Is there a gap in a chain of 4 species with biased exchange?

Each site of an infinite chain has the states |0⟩, |1⟩, |2⟩, |3⟩, and H = Σhᵢ, where hᵢ acts on 2 consecutive sites as P₁ + P₂ + P₃ + P₄ + P₅ + P₆ + (1/4)P₇, with orthogonal projectors on
P₁: |01⟩ − 4|10⟩
P₂: 2|02⟩ − 3|20⟩
P₃: |03⟩ − 2|30⟩
P₄: |12⟩ − 2|21⟩
P₅: |13⟩ − 2|31⟩
P₆: |23⟩ − 2|32⟩
P₇: |33⟩
Bound Δ, the infimum of the positive spectrum over all finite defects and domain walls between zero-energy states.

All bounds are rounded outwards (lower ones down, upper ones up). The factor after “at least” comes from the printed bounds, and is rounded down.

The moves conserve the counts N(1), N(2) and N(3). Up to period 3, the repeating patterns on which no term acts are 0, 1 and 2.

Upper bounds. H maps a finite defect in such patterns only to other shapes and positions of it, and any positive level among these is at least Δ (z is the Bloch phase per step, tried at ±1). A search of hundreds of defects for low levels gave these examples:
- …000 1 000… only hops, in steps of 1. On it 17H = 17 − 4z − 4z⁻¹. At z = 1 this is 9/17.
- …000 3 000… only hops, in steps of 1. On it 5H = 5 − 2z − 2z⁻¹. At z = 1 this is 1/5.
- …000 2 000… only hops, in steps of 1. On it 13H = 13 − 6z − 6z⁻¹. At z = 1 this is 1/13.

On 3 sites, h₁+h₂ splits the strings on which it acts into connected classes:
001 010 100 (and 1 more with this spectrum): [[1,−4,0], [−4,17,−4], [0,−4,16]]/17, eigenvalues 0, 13/17, 21/17
002 020 200 (and 1 more with this spectrum): [[4,−6,0], [−6,13,−6], [0,−6,9]]/13, eigenvalues 0, 7/13, 19/13
003 030 300 (and 4 more with this spectrum): [[1,−2,0], [−2,5,−2], [0,−2,4]]/5, eigenvalues 0, 3/5, 7/5
012 021 102 120 201 210: [[286,−442,−260,0,0,0], [−442,1224,0,0,−510,0], [−260,0,1380,−510,0,0], [0,0,−510,986,0,−442], [0,−510,0,0,830,−260], [0,0,0,−442,−260,1924]]/1105, characteristic polynomial x(x − 2)(221x² − 442x + 168)², eigenvalues 0, 0.510 (×2), 1.49 (×2), 2
013 031 103 130 301 310 (and 2 more with this spectrum): [[22,−34,−20,0,0,0], [−34,85,0,0,−34,0], [−20,0,97,−34,0,0], [0,0,−34,85,0,−34], [0,−34,0,0,73,−20], [0,0,0,−34,−20,148]]/85, eigenvalues 0, 3/5 (×2), 7/5 (×2), 2
033 303 330 (and 2 more with this spectrum): [[9,−8,0], [−8,20,−8], [0,−8,21]]/20, characteristic polynomial 400x³ − 1000x² + 661x − 93, eigenvalues 0.192, 0.804, 1.50
333: 1/2

Lower bounds. Let εₘ be the least nonzero level of m consecutive terms with open ends. Terms more than 1 apart commute, so their products are ≥ 0, and ‖h‖ ≤ 1. Squaring the block and adding its translates, as Knabe did, then gives Δ ≥ (mεₘ − 1)/(m − 1), which no length below makes positive. Gosset and Mozgunov's weights j(m + 1 − j) on the terms give (35/32)(ε₅ − 1/7) at m = 5. A semidefinite program also finds a γ for which H² − γH splits into positive m-term pieces and positive distant products, so Δ ≥ γ.
m | largest matrix | εₘ ≥ | in the class of | Gosset–Mozgunov | unknowns in the program | γ | seconds
2 | 6 | 0.1923 | 033 | none | 7 | 0.0769230 | 0.07
3 | 24 | 0.1733 | 0033 | none | – | not run | 0.02
4 | 60 | 0.1657 | 00033 | none | – | not run | 0.07
5 | 180 | 0.1623 | 000033 | 0.0212 | – | not run | 0.3

A short certificate, checked exactly, is M = {h₁,h₂} + ΣᵢΣ_P aᵢ(P) g(P) Pᵢ ≥ 0, where h = Σg(P) P:
projector | g | a₁, a₂ | g − Σa
P₁ | 1 | 2/3, 10/39 | 1/13
P₂ | 1 | 6/13, 6/13 | 1/13
P₃, P₅ | 1 | 1/2, 11/26 | 1/13
P₄, P₆ | 1 | 1/3, 23/39 | 1/13
P₇ | 1/4 | −1/2, 35/52 | 1/13
The anticommutators have total weight 1 at distance 1, as in H², and farther terms commute and have products ≥ 0. So the translates of M add up to at most H² − (1/13)H, and Δ ≥ 1/13. On each class of connected states on which a term acts, M is
001 010 100 (and 1 more with this spectrum): [[170,−836,624], [−836,4410,−4264], [624,−4264,7072]]/11271, eigenvalues 0, 0.119, 0.914
002 020 200 (and 1 more with this spectrum): [[24,−60,36], [−60,150,−90], [36,−90,54]]/169, eigenvalues 0 (×2), 228/169
003 030 300 (and 1 more with this spectrum): [[55,−162,104], [−162,493,−338], [104,−338,260]]/650, characteristic polynomial x(32500x² − 40400x + 1407), eigenvalues 0, 0.0359, 1.21
012 021 102 120 201 210: eigenvalues 0, 0.0107, 0.0126, 1.49, 1.51, …
013 031 103 130 301 310: eigenvalues 0, 0.0359, 0.0594, 1.21, 1.30, …
023 032 203 230 302 320: eigenvalues 0, 0.0297, 0.0611, 1.19, 1.27, …
033 303 330 (and 1 more with this spectrum): [[1915,−1976,832], [−1976,4184,−3064], [832,−3064,3190]]/5200, eigenvalues 0.0379, 0.298, 1.45
112 121 211 (and 2 more with this spectrum): [[115,−308,156], [−308,837,−442], [156,−442,260]]/975, characteristic polynomial x(24375x² − 30300x + 749), eigenvalues 0, 0.0252, 1.22
123 132 213 231 312 321: [[516,−772,−572,312,312,0], [−772,1739,312,0,−1170,312], [−572,312,1309,−1110,0,312], [312,0,−1110,1414,312,−1508], [312,−1170,0,312,1634,−1708], [0,312,312,−1508,−1708,3936]]/1950, eigenvalues 0, 0.0000647, 0.0659, 1.13, 1.28, …
233 323 332: eigenvalues 0.0152, 0.292, 1.48
333: 35/208

The certificate meets the last defect's level, so Δ = 1/13 exactly. The level ε₅ exceeds Δ by a factor of at least 2.1.